3-state Potts chain, with J₁, J₂, J₃ and J₄

Each site of an infinite chain has a colour s, which is a, b or c. The energy is the sum over i of w = J₁δ(sᵢ₋₁, sᵢ) + J₂δ(sᵢ₋₂, sᵢ) + J₃δ(sᵢ₋₃, sᵢ) + J₄δ(sᵢ₋₄, sᵢ). Bound the least energy per site, E₀, over all sequences, for (J₁, J₂, J₃, J₄) = (1, 2, 2, −1), (1, −5, 4, 3) and (1, 2, −1, −2).

The colours are equivalent, so after each step they are renamed in order of first appearance in the state. A sequence is a walk v → v′ on 14 states, the last four symbols, and w(x) is the cost of appending x. For any function u, u(v′) − u(v) telescopes, so E₀ ≥ min [w + u(v′) − u(v)] over all steps. Any cycle's mean cost is an upper bound, and the best u reaches the minimum mean cycle.

For (1, 2, 2, −1), no step is cheaper than appending a to abbb, so E₀ ≥ −1. Howard's policy iteration chooses one step p from each state, at first the cheapest. It keeps the best cycle, reroutes the states that miss it, and solves u(v) = w − (cycle mean) + u(v′) along p. The next round takes the steps of least w + u(v′). The table gives each round's p, after rerouting, and its u.

v | w(a) | w(b) | w(c) | p₁ | u₁ | p₂ | u₂
aaaa | 4 | 0 | 0 | b | 1/2 | b | 2/3
aaab | 3 | 1 | 0 | c | 1/4 | c | 1/3
aaba | 2 | 2 | 0 | c | 0 | c | 1/3
aabb | 1 | 3 | 0 | c | −1/2 | c | −1/3
aabc | 1 | 2 | 1 | a | 0 | c | 0
abaa | 2 | 2 | 0 | c | −1/2 | c | −1/3
abab | 1 | 3 | 0 | c | 0 | c | 1/3
abac | 1 | 2 | 1 | c | −1/4 | c | 0
abba | 0 | 4 | 0 | a | −1/4 | a | 0
abbb | −1 | 5 | 0 | a | −1/2 | a | −1/3
abbc | −1 | 4 | 1 | a | −3/4 | a | −2/3
abca | 0 | 2 | 2 | a | −5/4 | a | −1
abcb | −1 | 3 | 2 | a | −1 | a | −2/3
abcc | −1 | 2 | 3 | a | −3/2 | a | −4/3

Gaps are relative to the full range of the energy per site, from the minimum to the maximum mean cycle, 13/3.
Round 1: repeating (aabc) gives E₀ ≤ −1/4. The worst step, aabc → abcc, gives E₀ ≥ 1 − 3/2 = −1/2, a gap of 5.8%.
Round 2: repeating (aabccabbc) gives E₀ ≤ −1/3. Take u = u₂. Then no excess Δ = w + u(v′) − u(v) + 1/3 is negative:

v | u | Δ(a) | Δ(b) | Δ(c)
aaaa | 2/3 | 13/3 | 0 | 0
aaab | 1/3 | 10/3 | 2/3 | 0
aaba | 1/3 | 5/3 | 7/3 | 0
aabb | −1/3 | 5/3 | 10/3 | 0
aabc | 0 | 1/3 | 5/3 | 0
abaa | −1/3 | 7/3 | 8/3 | 0
abab | 1/3 | 4/3 | 8/3 | 0
abac | 0 | 2/3 | 4/3 | 0
abba | 0 | 0 | 14/3 | 1/3
abbb | −1/3 | 0 | 19/3 | 1
abbc | −2/3 | 0 | 16/3 | 5/3
abca | −1 | 0 | 7/3 | 8/3
abcb | −2/3 | 0 | 11/3 | 10/3
abcc | −4/3 | 0 | 11/3 | 13/3

Δ vanishes along abcc → abbc → aabc → abcc, which repeats (aabccabbc), so E₀ = (J₁ + 2J₄)/3 = −1/3. No other cycle ties. Now vary J₄ alone. As E₀ is concave, certificates at the crossings and limits (not shown) prove the whole table.

a ground state | E₀ | range
(aabc) | (3 + 4J₄)/4 | J₄ ≤ −5/4
(aabccabbc) | (1 + 2J₄)/3 | −5/4 ≤ J₄ ≤ 1/4
(aabbcc) | 1/2 | J₄ ≥ 1/4

For (1, −5, 4, 3), no step is cheaper than appending b to aaba, so E₀ ≥ −5.

v | w(a) | w(b) | w(c) | p₁ | u₁ | p₂ | u₂ | p₃ | u₃
aaaa | 3 | 0 | 0 | b | −2 | b | −2/3 | b | −2/3
aaab | 2 | 1 | 0 | c | −4 | c | −3 | c | −3
aaba | 8 | −5 | 0 | b | −3 | b | −8/3 | b | −8/3
aabb | 7 | −4 | 0 | b | −2 | b | −7/3 | b | −7/3
aabc | 7 | −5 | 1 | b | −6 | b | −16/3 | b | −16/3
abaa | −1 | 4 | 0 | a | 1 | c | 1 | a | 2/3
abab | −2 | 5 | 0 | a | 0 | c | 0 | c | 0
abac | −2 | 4 | 1 | a | −3 | a | −7/3 | a | −7/3
abba | 4 | −1 | 0 | b | −2 | c | −3 | c | −3
abbb | 3 | 0 | 0 | b | 0 | c | −2/3 | c | −2/3
abbc | 3 | −1 | 1 | b | −2 | b | −4/3 | b | −4/3
abca | 4 | 4 | −5 | c | −6 | c | −16/3 | c | −16/3
abcb | 3 | 5 | −5 | c | −3 | c | −8/3 | c | −8/3
abcc | 3 | 4 | −4 | c | −2 | c | −7/3 | c | −7/3

Gaps are relative to the full range, 47/6.
Round 1: repeating (ab) gives E₀ ≤ −2. A worst step, abba → aabc, gives E₀ ≥ −6 + 2 = −4, a gap of 26%.
Round 2: repeating (ababcbcac) gives E₀ ≤ −7/3. The worst step, abaa → abbb, gives E₀ ≥ −1 − 2/3 − 1 = −8/3, a gap of 4.3%.
Round 3: repeating (ababcbcac) gives E₀ ≤ −7/3. Take u = u₃. Then no excess Δ = w + u(v′) − u(v) + 7/3 is negative:

v | u | Δ(a) | Δ(b) | Δ(c)
aaaa | −2/3 | 16/3 | 0 | 0
aaab | −3 | 14/3 | 4 | 0
aaba | −8/3 | 41/3 | 0 | 8/3
aabb | −7/3 | 26/3 | 0 | 10/3
aabc | −16/3 | 28/3 | 0 | 19/3
abaa | 2/3 | 0 | 8/3 | 1/3
abab | 0 | 1/3 | 8 | 0
abac | −7/3 | 0 | 10/3 | 10/3
abba | −3 | 7 | 5/3 | 0
abbb | −2/3 | 3 | 7/3 | 0
abbc | −4/3 | 4/3 | 0 | 7/3
abca | −16/3 | 28/3 | 19/3 | 0
abcb | −8/3 | 17/3 | 32/3 | 0
abcc | −7/3 | 19/3 | 17/3 | 0

Δ vanishes along abac → abcb → abab → abac, which repeats (ababcbcac), so E₀ = (2J₂ + J₄)/3 = −7/3. No other cycle ties. Now vary J₃ alone.

a ground state | E₀ | range
(a) | J₃ − 1 | J₃ ≤ −5
(aababbab) | (3J₃ − 9)/4 | −5 ≤ J₃ ≤ −1/2
(ababcacabcbc) | (J₃ − 10)/4 | −1/2 ≤ J₃ ≤ 2/3
(ababcbcac) | −7/3 | J₃ ≥ 2/3

For (1, 2, −1, −2), no step is cheaper than appending a to aabb, so E₀ ≥ −1 − 2 = −3.

v | w(a) | w(b) | w(c) | p₁ | u₁
aaaa | 0 | 0 | 0 | b | 5
aaab | −1 | 1 | 0 | a | 3
aaba | −2 | 2 | 0 | a | 2
aabb | −3 | 3 | 0 | a | 0
aabc | −3 | 2 | 1 | a | 2
abaa | 1 | −1 | 0 | b | 2
abab | 0 | 0 | 0 | b | 4
abac | 0 | −1 | 1 | b | 4
abba | −1 | 1 | 0 | a | 1
abbb | −2 | 2 | 0 | a | 3
abbc | −2 | 1 | 1 | a | 2
abca | −1 | −1 | 2 | a | 3
abcb | −2 | 0 | 2 | a | 4
abcc | −2 | −1 | 3 | b | 2

Round 1: repeating (aabb) gives E₀ ≤ −2. Take u = u₁. Then no excess Δ = w + u(v′) − u(v) + 2 is negative:

v | u | Δ(a) | Δ(b) | Δ(c)
aaaa | 5 | 2 | 0 | 0
aaab | 3 | 0 | 0 | 1
aaba | 2 | 0 | 6 | 4
aabb | 0 | 0 | 8 | 4
aabc | 2 | 0 | 6 | 3
abaa | 2 | 4 | 0 | 2
abab | 4 | 2 | 0 | 2
abac | 4 | 2 | 0 | 1
abba | 1 | 0 | 4 | 3
abbb | 3 | 0 | 6 | 2
abbc | 2 | 0 | 3 | 1
abca | 3 | 0 | 1 | 5
abcb | 4 | 0 | 0 | 4
abcc | 2 | 0 | 0 | 6

Δ vanishes along abba → aabb → abba, which repeats (aabb), so E₀ = (J₁ + J₃ + 2J₄)/2 = −2. The only other such cycle, (aabc), shares no state with it, so there is no residual entropy. Now vary J₃ alone.

a ground state | E₀ | range
(abc) | J₃ | J₃ ≤ −3
(aabb) | (J₃ − 3)/2 | −3 ≤ J₃ ≤ −1
(aabc) | (J₃ − 7)/4 | −1 ≤ J₃ ≤ 3
(abac) | −1 | J₃ ≥ 3